Bounds on the lowest ²A₁ and ⁴B₂ levels of He₂H₂³⁺ (centred triangle, R = 1.5 bohr)

Three electrons move in the continuum around fixed nuclei: He(2), H(1) and H(2) form an equilateral triangle, at a distance R from He(1) at its centre, where R = 1.5. In atomic units Ĥ = h₁ + h₂ + h₃ + 1/r₁₂ + 1/r₁₃ + 1/r₂₃, with h = −∇²/2 − 2/r_He(1) − 2/r_He(2) − 1/r_H(1) − 1/r_H(2). Energies omit the nuclear repulsion, 2·2/1.5 + 4/1.5 + 1/2.598 + 2·2/2.598 ≈ 7.258. The point group is C2v, with He(1) at (0, 0, −0.25), He(2) at (0, 0, 1.25), H(1) at (0, 1.30, −1.00) and H(2) at (0, −1.30, −1.00). In each of the sectors ²A₁ (totally symmetric) and ⁴B₂ (transforming like y), the levels are E₀ ≤ E₁ ≤ …, with each multiplet counted once. Enclose E₀.

Bounds are rounded outwards (lower ones and ρ down, upper ones up). Percentage gaps come from the printed numbers.

The simplest bound unites the centres. With the hydrogen-like g_A = −∇²/2 − 6/r_A, h = (1/3)g_He(1) + (1/3)g_He(2) + (1/6)g_H(1) + (1/6)g_H(2), so dropping the repulsion and filling each g's shells gives at least −40.5 for doublets (1s² 2s) and −27 for quartets (1s 2s 2p). The states of h below −0.93 are counted by the eigenvalues above 1 of its Birman–Schwinger kernel. Expanding that in 2024 Sturmians, with a bound on the rest, shows that eigenvalue number 28 is at most 0.977, so there are only 27: 12×a₁ + 6×b₂ + 6×b₁ + 3×a₂. Gaussian orbitals |i⟩ approximate those, and 3×b₂ + 3×b₁ + 6×a₁ + a₂ more allow for correlation. Bounds on their residuals prove h ≥ Σ eᵢ|i⟩⟨i| − 0.93(1 − P), where P projects on all 40. These are the main ones used below, with their radius about the centre of charge, their mean inverse distance from each kind of centre (which shows where they sit) and their e:

orbital | √⟨r²⟩ | ⟨1/r_He(1)⟩ | ⟨1/r_He(2)⟩ | ⟨1/r_H(1)⟩ | e
1a₁ | 0.922 | 1.80 | 0.96 | 0.61 | −4.773
2a₁ | 1.37 | 1.01 | 1.78 | 0.49 | −3.823
1b₂ | 1.64 | 0.77 | 0.51 | 0.82 | −2.830
3a₁ | 1.91 | 0.88 | 0.48 | 0.79 | −2.507
1b₁ | 1.6 | 0.77 | 0.61 | 0.50 | −2.474
2b₂ | 2.1 | 0.56 | 0.64 | 0.56 | −1.996
4a₁ | 2.0 | 0.66 | 0.65 | 0.51 | −1.987
1a₂ | 2.4 | 0.49 | 0.42 | 0.46 | −1.609
3b₂ | 3.1 | 0.47 | 0.37 | 0.42 | −1.458

Without repulsion a configuration has its bare energy, the sum of its e. Bazley's projection restores part of the repulsion: by Cauchy–Schwarz, 1/r₁₂ is at least the operator that is (Q r₁₂ Q)⁻¹ on a set Q of orbital pairs and 0 elsewhere. One use of it is to split Ĥ into pairs, as half the sum of hᵢ + hⱼ + 2/rᵢⱼ. Each term is then above −7.391 (³A₁) as a triplet and −7.769 (¹A₁) as a singlet. That gives (3/4)(−7.391 − 7.769) ≥ −11.370 for doublets, which have on average 3/2 pairs of each kind, and (3/2)(−7.391) ≥ −11.087 for quartets, whose three pairs are all triplets. With the three projected repulsions kept together, a state with an electron outside P is only known to lie above the other two electrons' bound plus that electron's −0.93. That is a ceiling on the bounds, at −8.577 − 0.93 = −9.507 for doublets and −7.979 − 0.93 = −8.909 for quartets. With all pairs in Q, the sectors with the lowest bounds are:

sector | lowest configuration | bare | configurations | E₀ ≥
²A₁ | (1a₁)² 2a₁ | −4.773 − 4.773 − 3.823 = −13.369 | 5790 | −10.991
²B₂ | (1a₁)² 1b₂ | −4.773 − 4.773 − 2.830 = −12.376 | 5325 | −10.269
²B₁ | (1a₁)² 1b₁ | −4.773 − 4.773 − 2.474 = −12.020 | 5325 | −9.891
²A₂ | (1a₁)² 1a₂ | −4.773 − 4.773 − 1.609 = −11.155 | 4880 | ceiling
⁴B₂ | 1a₁ 2a₁ 1b₂ | −4.773 − 3.823 − 2.830 = −11.426 | 2487 | −9.748
⁴A₁ | 1a₁ 2a₁ 3a₁ | −4.773 − 3.823 − 2.507 = −11.103 | 2544 | −9.509
⁴B₁ | 1a₁ 2a₁ 1b₁ | −4.773 − 3.823 − 2.474 = −11.070 | 2487 | −9.346
⁴A₂ | 1a₁ 2a₁ 1a₂ | −4.773 − 3.823 − 1.609 = −10.205 | 2362 | ceiling

The next bare energies in ²A₁ are 1a₁ (2a₁)² at −12.419, (1a₁)² 3a₁ at −12.053 and (1a₁)² 4a₁ at −11.533. The next bare energies in ⁴B₂ are 1a₁ 2a₁ 2b₂ at −10.592, 1a₁ 1b₂ 3a₁ at −10.110 and 1a₁ 2a₁ 3b₂ at −10.054. With Q limited to pairs of the lowest orbitals (55 s in all), the ceiling and the first two levels' bounds are:

orbitals | ²A₁ ceiling | E₀ ≥ | E₁ ≥ | ⁴B₂ ceiling | E₀ ≥ | E₁ ≥
2 | −9.600 | −11.182 | −11.178 | −8.958 | −10.859 | −10.112
3 | −9.596 | −11.176 | −11.174 | −8.958 | −10.025 | −9.855
4 | −9.567 | −11.143 | −10.625 | −8.945 | −10.012 | −9.839
6 | −9.563 | −11.137 | −10.621 | −8.945 | −9.831 | −9.474
9 | −9.559 | −11.112 | −10.296 | −8.937 | −9.814 | −9.466
13 | −9.554 | −11.097 | −10.284 | −8.933 | −9.797 | −9.210
27 | −9.547 | −11.079 | −10.259 | −8.927 | −9.787 | −9.028
33 | −9.520 | −11.035 | −10.218 | −8.921 | −9.766 | −9.008
40 | −9.507 | −10.991 | −10.160 | −8.909 | −9.748 | −8.987

For a normalized ψ of K symmetrized correlated Gaussians, λ = ⟨Ĥ⟩ is an upper bound and r = (Ĥ − λ)ψ is the residual. If λ < ρ ≤ E₁, then (Ĥ − E₀)(Ĥ − ρ) ≥ 0, which gives Temple's E₀ ≥ λ − ‖r‖²/(ρ − λ). Even with half its kinetic energy, h is certified to stay above −7.2. So with T the electrons' kinetic energy and any s > 0, Ĥ + c ≥ (T + s)/2 for c = 21.6 + s/2. Dividing the product by Ĥ + c discounts the residual's short wavelengths, and gives the weighted bound E₀ ≥ λ − μ(ρ + c)/(ρ − λ) for a certified μ ≥ 2⟨r|(T + s)⁻¹|r⟩. Both norms are rounded up far enough to cover the rounding of λ.

²A₁ has ρ = −10.16, s = 5 and c = 24.1:

K | λ | ‖r‖² | μ | Temple's bound | weighted bound | seconds
2 | −10.237 | 11.9 | 0.664 | −164.8 | −130.447 | 0.2
4 | −10.677 | 10.6 | 0.255 | −31.2 | −17.553 | 0.4
8 | −10.789 | 8.72 | 0.153 | −24.7 | −14.180 | 0.9
16 | −10.852 | 6.54 | 0.0712 | −20.31 | −12.287 | 2.4
32 | −10.881 | 4.24 | 0.0274 | −16.77 | −11.411 | 6.5
64 | −10.892 | 2.36 | 0.00935 | −14.12 | −11.071 | 23
128 | −10.8961 | 1.39 | 0.00254 | −12.79 | −10.9443 | 89

In the last row ρ − λ = 0.7361, so the weighted bound subtracts 0.00254·13.94/0.7361 ≤ 0.0482.

⁴B₂ has ρ = −8.987, s = 5 and c = 24.1:

K | λ | ‖r‖² | μ | Temple's bound | weighted bound | seconds
2 | −9.286 | 10.8 | 0.518 | −45.5 | −35.469 | 0.2
4 | −9.556 | 9.81 | 0.239 | −26.8 | −15.904 | 0.4
8 | −9.645 | 6.79 | 0.101 | −20.0 | −11.965 | 0.8
16 | −9.692 | 4.90 | 0.0441 | −16.65 | −10.638 | 2.0
32 | −9.710 | 3.30 | 0.0171 | −14.28 | −10.068 | 7.0
64 | −9.717 | 1.67 | 0.00488 | −12.01 | −9.819 | 30
128 | −9.7197 | 0.917 | 0.00123 | −10.98 | −9.7451 | 120

In the last row ρ − λ = 0.7327, so the weighted bound subtracts 0.00123·15.113/0.7327 ≤ 0.0254.

Here are the lower bounds together. In brackets is each one's gap to the best upper bound, relative to the ionization energy (the ion's ground energy, from a separate trial function, less this level's upper bound: −8.527 + 10.896 = 2.369 for ²A₁) and the mean electron repulsion (1.601 for ⁴B₂).

method | ²A₁ | ⁴B₂
united centres | −40.5 (1250%) | −27 (1079%)
bare | −13.369 (104%) | −11.426 (107%)
pairs | −11.370 (20%) | −11.087 (85%)
Bazley, 40 orbitals | −10.991 (4.0%) | −9.748 (1.8%)
Temple | −12.79 (80%) | −10.98 (79%)
weighted | −10.9443 (2.0%) | −9.7451 (1.6%)
E₀ ∈ | [−10.9443, −10.8961] | [−9.7451, −9.7197]

⁴B₂ − ²A₁ is in [1.1510, 1.2246], and the first row whose bound on ⁴B₂ proves that order is "Bazley, 40 orbitals". Adding at least 7.257 for the centres puts ²A₁ above −3.688, at least 1.159 above separated ground-state He + He⁺ + H⁺ + H⁺ (at most −(2 − 5/16)² − 2 ≤ −4.847, by a screened 1s² trial function). Adding at least 7.257 for the centres puts ⁴B₂ above −2.489, at least 2.011 above separated ground-state He⁺ + He⁺ + H + H⁺ (−2 − 2 − 1/2 = −4.5). The lowest doublet is ²A₁, as the same methods give ²B₂ ≥ −10.269, ²B₁ ≥ −9.891 and at least −9.507 in every other sector. The lowest quartet is ⁴B₂, as the same methods give ⁴A₁ ≥ −9.509, ⁴B₁ ≥ −9.346 and at least −8.909 in every other sector. The last trial functions have these means, which are not bounds (Σ runs over the electrons or their pairs, and equivalent centres are averaged):

state | kinetic energy | r₁₂ | Σ1/rᵢⱼ | Σ1/r_He(1) | Σ1/r_He(2) | Σ1/r_H(1)
²A₁ | 5.431 | 1.70 | 2.237 | 4.070 | 3.464 | 1.748
⁴B₂ | 5.462 | 2.15 | 1.601 | 3.320 | 3.136 | 1.936